A one-dimensional cluster A₄B₂ with contact forces

The real line holds four bosons A of mass 3 and two bosons B of mass 5. H = Σpᵢ²/2mᵢ + Σgᵢⱼδ(xᵢ − xⱼ) over 15 pairs (ħ = 1), where g(AA) = −1, g(AB) = −1 and g(BB) = −1. Is A₄B₂ stable, and where is the bottom E of its spectrum?

Decimal bounds, including those on the margin of stability, are rounded outwards (lower ones down, upper ones up). Percentages come from the printed bounds.

A pair of reduced mass μ has the cusp exp(−κ|x|), with κ = −μg: κ(AA) = 1 × 3/2 = 3/2, κ(AB) = 1 × 15/8 = 15/8 and κ(BB) = 1 × 5/2 = 5/2. So A₂ is bound at −½ × 3/2 × 1 = −3/4, AB is bound at −½ × 15/8 × 1 = −15/16 and B₂ is bound at −½ × 5/2 × 1 = −5/4.

Hall–Post: the internal kinetic energy is the sum of the pairs' relative ones with weights (mᵢ + mⱼ)/22, and each weight divides that pair's energy. That gives E ≥ −6 × (3/4)/(3/11) − 8 × (15/16)/(4/11) − (5/4)/(5/11) = −319/8 = −39.8750.

Barta: E is at least the least Hψ/ψ of any positive ψ. The product ψ of the 15 cusps cancels every δ, and decays in each gap at the rate a = Σκ of the pairs spanning it. With vᵢ = −∂ᵢ ln ψ/mᵢ, the nine orderings up to reflection have
ordering | a | v | Hψ/ψ = −Σ½mv² | probability, rounded to sum to 1
AAAABB | 33/4, 27/2, 63/4, 15, 10 | −11/4, −7/4, −3/4, 1/4, 1, 2 | −235/8 | 0.1232
AAABAB | 33/4, 27/2, 63/4, 29/2, 10 | −11/4, −7/4, −3/4, 1/4, 3/2, 2 | −485/16 | 0.1274
AAABBA | 33/4, 27/2, 63/4, 29/2, 33/4 | −11/4, −7/4, −3/4, 1/4, 5/4, 11/4 | −515/16 | 0.1545
AABAAB | 33/4, 27/2, 16, 29/2, 10 | −11/4, −7/4, −1/2, 1/2, 3/2, 2 | −485/16 | 0.1254
AABABA | 33/4, 27/2, 16, 29/2, 33/4 | −11/4, −7/4, −1/2, 1/2, 5/4, 11/4 | −515/16 | 0.1520
AABBAA | 33/4, 27/2, 16, 27/2, 33/4 | −11/4, −7/4, −1/2, 1/2, 7/4, 11/4 | −265/8 | 0.0817
ABAAAB | 33/4, 29/2, 16, 29/2, 10 | −11/4, −5/4, −1/2, 1/2, 3/2, 2 | −235/8 | 0.1168
ABAABA | 33/4, 29/2, 16, 29/2, 33/4 | −11/4, −5/4, −1/2, 1/2, 5/4, 11/4 | −125/4 | 0.0708
BAAAAB | 10, 29/2, 16, 29/2, 10 | −2, −3/2, −1/2, 1/2, 3/2, 2 | −55/2 | 0.0482
The least value, in AABBAA, proves E ≥ −265/8 = −33.1250. The probabilities go as 1/Πa, halved for AABBAA, ABAABA and BAAAAB with no separate mirror image, and averaging with their unrounded values gives E ≤ −30.8227.

The v need not be a gradient. Squaring ∂ᵢ + mᵢvᵢ proves E ≥ −max Σ½mv² whenever the separation speeds of two neighbours, before and after their exchange, add up to at least −2g: 2 for AA, 2 for AB and 2 for BB. The optimum rounds to this, with v reversed and negated in mirror images.
ordering | v | Σ½mv²
AAAABB | −2.8, −1.8, −0.8, 0.2, 1.05, 2.05 | 30.9025
AAABAB | −2.76, −1.76, −0.76, 0.25, 1.4, 2.07 | 30.7477
AAABBA | −2.73, −1.73, −0.73, 0.28, 1.28, 2.61 | 30.9782
AABAAB | −2.73, −1.73, −0.55, 0.44, 1.44, 2.11 | 30.956
AABABA | −2.7, −1.7, −0.53, 0.46, 1.3, 2.63 | 30.89
AABBAA | −2.66, −1.66, −0.5, 0.5, 1.66, 2.66 | 30.7436
ABAAAB | −2.7, −1.36, −0.54, 0.46, 1.46, 2.13 | 30.85345
ABAABA | −2.66, −1.33, −0.5, 0.5, 1.33, 2.66 | 30.8213
BAAAAB | −2.16, −1.5, −0.5, 0.5, 1.5, 2.16 | 30.828
In AAABBA, for instance, AA has 2 × 1 = 2, AB has 1.01 + 0.99 = 2 with AABABA, BB has 2 × 1 = 2 and BA has 1.33 + 0.67 = 2 with AAABAB. Hence E ≥ −30.9782.

For an upper bound, let the rate in a gap depend freely on the two groups that it separates: a = 8.1 for A–A₃B₂, 10.4 for B–A₄B, 13.4 for A₂–A₂B₂, 14.6 for AB–A₃B, 15.3 for B₂–A₄, 15.8 for A₃–AB₂ and 16.1 for A₂B–A₂B.
ordering | probability, rounded to sum to 1 | v | Σ½mv² | contacts Σga
AAAABB | 0.1193 | −2.7, −53/30, −0.8, 1/6, 0.98, 2.08 | 29.84 | −8.1 − 13.4 − 15.8 − 15.3 − 10.4 = −63
AAABAB | 0.1251 | −2.7, −53/30, −0.8, 0.24, 1.4, 2.08 | 30.48 | −8.1 − 13.4 − 15.8 − 14.6 − 10.4 = −62.3
AAABBA | 0.1606 | −2.7, −53/30, −0.8, 0.24, 1.3, 2.7 | 31.88 | −8.1 − 13.4 − 15.8 − 14.6 − 8.1 = −60
AABAAB | 0.1227 | −2.7, −53/30, −0.54, 0.5, 1.4, 2.08 | 30.48 | −8.1 − 13.4 − 16.1 − 14.6 − 10.4 = −62.6
AABABA | 0.1576 | −2.7, −53/30, −0.54, 0.5, 1.3, 2.7 | 31.88 | −8.1 − 13.4 − 16.1 − 14.6 − 8.1 = −60.3
AABBAA | 0.0859 | −2.7, −53/30, −0.54, 0.54, 53/30, 2.7 | 32.69 | −8.1 − 13.4 − 16.1 − 13.4 − 8.1 = −59.1
ABAAAB | 0.1126 | −2.7, −1.3, −0.5, 0.5, 1.4, 2.08 | 29.67 | −8.1 − 14.6 − 16.1 − 14.6 − 10.4 = −63.8
ABAABA | 0.0723 | −2.7, −1.3, −0.5, 0.5, 1.3, 2.7 | 31.07 | −8.1 − 14.6 − 16.1 − 14.6 − 8.1 = −61.5
BAAAAB | 0.0439 | −2.08, −1.4, −0.5, 0.5, 1.4, 2.08 | 28.26 | −10.4 − 14.6 − 16.1 − 14.6 − 10.4 = −66.1
The unrounded entries give E ≤ −30.8475, and sums of 3, 8 and 24 such functions, which lack in–out correlation between identical particles, give −30.8518, −30.8540 and −30.8551 (0.63 s).

Against E ≤ −30.8551, relative gaps are 29% for Hall–Post, 7.4% for Barta and 0.053% for the unrounded v, whose bound is −30.8716 (20 ms). Uncertified, the optimum's multipliers (and the trial state) give probability 0.164 (0.161) to AAABBA, 0.162 (0.158) to AABABA and 0.124 (0.126) to AAABAB, the trial state's three likeliest orderings, while ⟨δ⟩ is 3.80 (3.78) for AA, 4.26 (4.26) for AB and 4.92 (4.94) for BB.

The same bound on the fragments gives thresholds of at least −18.2208 for A + A₃B₂, at least −16.4939 for B + A₄B, at least −10.3166 for A₂ + A₂B₂, at least −9.3726 for AB + A₃B, −35/4 for B₂ + A₄, at least −7.1595 for A₃ + AB₂ and at least −6.9990 for A₂B + A₂B. So A₄B₂ is stable, by at least 12.6343, or about 41% of |E|.